Two unequal rooms joined by two doors

The hard box 0 < x < 10, 0 < y < 4 has a thin hard wall at x = 7, open for 0 < y < 1 and 3 < y < 4. Bound the lowest levels of the continuum −∇².

Bounds, including those on the lowest level's shift, are rounded outwards (lower ones down, upper ones up). Gaps, percentages and the shift come from the printed numbers.

Without the wall, the first levels are 29π²/400 = 0.7155 and 41π²/400 = 1.012. With the doors shut, the first is 65π²/784 = 0.8182708. At energy E, the mode sin qy with q = mπ/4 has κ = √(q² − E), and with unit value at the wall and zero at both ends, its slope drops there by D = κ(coth 7κ + coth 3κ).

Weinstein's method lowers the levels by relaxing ψ = 0 on the wall to the single condition ∫gψ dy = 0. Take g = 4 on (1, 1.25), 3 on (1.25, 2.75) and 4 on (2.75, 3), so that G = ∫g sin qy dy = [4 cos(q) − cos(5q/4) + cos(11q/4) − 4 cos(3q)]/q. At E = 0.816:

m | κ | D | G | G²/D ≤
1 | 0.446262i | −25.02 | 5.788 | −1.338
3 | 2.176 | 4.352 | −1.5683 | 0.566
5 | 3.8217 | 7.643 | −1.540 | 0.311
7 | 5.423 | 10.85 | 0.726 | 0.049
9 | 7.011 | 14.02 | 1.036 | 0.077
11 | 8.592 | 17.18 | −0.610 | 0.022
13 | 10.17 | 20.34 | −0.746 | 0.028
15 | 11.746 | 23.49 | 0.574 | 0.015
17 | 13.32 | 26.64 | 0.507 | 0.010
19 | 14.895 | 29.79 | −0.511 | 0.009

The modes that the table skips have G = 0. The later terms add at most 0.021, for a total of at most −0.23. A negative total means that the constraint removes the one level below E, so λ₁ ≥ 0.816. From above, let ψ solve −∇²ψ = Eψ in each room. Across the doors it is piecewise linear, with 0 at the ends and 1 at 0.5 and 1 at 3.5. Its transform is F = [4 sin(q/2) − 2 sin(q) − 2 sin(3q) + 4 sin(7q/2)]/q². At E = 0.818:

m | κ | D | F | F²D ≤
1 | 0.4484972i | −212.2 | 0.3778 | −30.28
3 | 2.1757 | 4.351 | 0.822 | 2.94
5 | 3.8214 | 7.643 | 0.663 | 3.36
7 | 5.423 | 10.85 | 0.195 | 0.42
9 | 7.010 | 14.02 | −0.118 | 0.20
11 | 8.592 | 17.18 | −0.137 | 0.33
13 | 10.17 | 20.34 | −0.044 | 0.04
15 | 11.746 | 23.49 | −0.002 | 0.01
17 | 13.32 | 26.64 | 0.001 | 0.01
19 | 14.895 | 29.79 | 0.020 | 0.02

The modes that the table skips have F = 0. The later terms add at most 0.14, for a total of at most −22.81. This has the sign of ∫|∇ψ|² − Eψ², so λ₁ ≤ 0.818. With several functions of each kind the sums become matrices, whose negative eigenvalues count the levels. The first row below starts afresh, with a constant g on each piece of wall and a single hat function in each door, and later rows subdivide these, most finely near the wall's tips.

functions g, ψ | λ₁ | λ₂ | λ₃ | λ₄ | λ₁'s gap/shift | time
1, 2 | 0.81627 to 0.81717 | 1.413 to 1.418 | 1.686 to 1.699 | 2.409 to 2.419 | 53% | 0.1 s
6, 4 | 0.81640 to 0.81682 | 1.414 to 1.417 | 1.689 to 1.695 | 2.411 to 2.416 | 25% | 0.1 s
10, 10 | 0.81651 to 0.81662 | 1.414 to 1.416 | 1.690 to 1.692 | 2.412 to 2.414 | 6.4% | 0.2 s
20, 24 | 0.8165545 to 0.8165630 | 1.414 to 1.415 | 1.691 to 1.692 | 2.412 to 2.413 | 0.50% | 0.2 s

The shift of λ₁ from the shut room is 0.001707 to 0.001717, and the table divides by the first. That is 1.7% of what removing the wall would give, with 50% of it open.